Delsarte–Yudin bounds for 58 particles on the sphere S² with the flat-topped repulsion exp(−(r/0.8)⁴)

N = 58 classical particles lie on the unit sphere in ℝ³, and r is the chord between two. The energy E sums exp(−(r/0.8)⁴) over all 1653 pairs, and E₀ is its minimum. Particles may coincide.

Bounds are rounded outwards (lower ones down, upper ones up). Gaps and the slack on the trial come from the printed bounds.

Write exp(−(r/0.8)⁴) as f(t), with t = x·y = 1 − r²/2. The zonal polynomials of S² are P₁ = t, P₂ = (3t² − 1)/2, P₃ = (5t³ − 3t)/2, P₄ = (35t⁴ − 30t² + 3)/8, P₅ = (63t⁵ − 70t³ + 15t)/8, … By the addition theorem, each structure factor S_k = 1 + (1/29) Σ_pairs P_k(t) is a sum of squares. For h = Σ c_k P_k,
E = 1682 c₀ − 29 h(1) + Σ_pairs (f − h) + 29 Σ_(k≥1) c_k S_k,
so E₀ ≥ 1682 c₀ − 29 h(1) if h ≤ f and c₁, c₂, … ≥ 0. Numerically f = 0.142 + 0.349 P₁ + 0.379 P₂ + 0.253 P₃ + 0.0733 P₄ − 0.0536 P₅ − 0.0891 P₆ − 0.0603 P₇ + … The negative P₅ term rules out h = f.

Linear programs find h, and interval arithmetic proves h ≤ f. The dual optimum (uncertified) gives a particle w partners at each contact point t, and its first negative S_k shows the least degree worth trying next.
degree | t (w) with w ≥ 0.01 | f(t) | lower bound | next S_k ≤ −0.002 (k ≤ 30) | seconds
1 | −0.018 (57) | 4×10⁻⁵ | 0.06 | S₂ = −27 | 0.03
2 | −1 (14.2), 0.31 (42.8) | <10⁻¹², 0.01 | 11 | S₃ = −30 | 0.03
3 | −0.594 (27.9), 0.52 (28.3), 1 (0.87) | 2×10⁻¹¹, 0.105, 1 | 111.4 | S₄ = −18 | 0.04
4 | −1 (4.9), −0.443 (24.3), 0.451 (24.1), 1 (3.8) | <10⁻¹², 1×10⁻⁹, 0.053, 1 | 146.603 | S₅ = −0.49 | 0.05
5 | −1 (4.8), −0.447 (24.2), 0.447 (24.2), 1 (3.8) | <10⁻¹², 1×10⁻⁹, 0.05, 1 | 146.617 | – | 0.05

The best of 300 descents puts the particles on 12 sites, to within r = 0.02: 10 sites holding 5 and 2 sites holding 4. Between sites t runs from −1 to 0.469. Its S_k start 0.018, 0.017, 0.019, 0.044, 0.15, 25, 0.018. Its verified energy gives 146.617 ≤ E₀ ≤ 147.267. Random positions average 234.39, so the correlation energy (the amount that the upper bound saves) is 87.12. Relative to the correlation energy, the gap is 169% at degree 1, 156% at 2, 41% at 3, 0.76% at 4 and 0.75% at 5.

A short certificate is exactly
h = 0.10437 + 0.2783 P₁ + 0.3146 P₂ + 0.2217 P₃ + 0.081 P₄,
with h ≤ f proved on 17 subintervals. It has h(1) = 0.99997 against f(1) = 1, so E₀ ≥ 146.551. Its slack on the trial is 0.716. From unrounded values, the S_k supply 73.0% of that, including S₁ (20.2%), S₂ (21.8%), S₃ (16.7%) and S₄ (14.3%). The table shares out the rest, assigning the trial's pairs to the nearest local minimum of f − h.
t | P₁, P₂, P₃, P₄ | f | h | pairs | share of slack
−1 | −1, 1, −1, 1 | <10⁻¹² | −0.00003 | 140 | 1.8%
−0.444 | −0.444, −0.204, 0.447, −0.194 | 1×10⁻⁹ | −0.00006 | 700 | 10.0%
0.451 | 0.451, −0.195, −0.447, −0.207 | 0.05269 | 0.05268 | 701 | 14.7%
1 | 1, 1, 1, 1 | 1.00000 | 0.99997 | 112 | 0.5%

The same h gives E₀ ≥ 0.052185N² − 0.499985N for every N.
N | lower | trial's sites × occupancy | upper
56 | 135.65 | 8×5 + 4×4 | 136.75
57 | 141.04 | 10×5 + 1×4 + 1×3 | 142.75
58 | 146.551 | 10×5 + 2×4 | 147.267
59 | 152.15 | 1×6 + 9×5 + 2×4 | 153.36
60 | 157.86 | 2×6 + 8×5 + 2×4 | 159.53

Must particles come close? If all pairs have r ≥ r₀, h ≤ f is only needed there, and degree 30 gives E ≥ 146.778 for r₀ = 0.02 and E ≥ 147.626 for r₀ = 0.05. The last exceeds the upper bound, so every ground state has a pair with r < 0.05.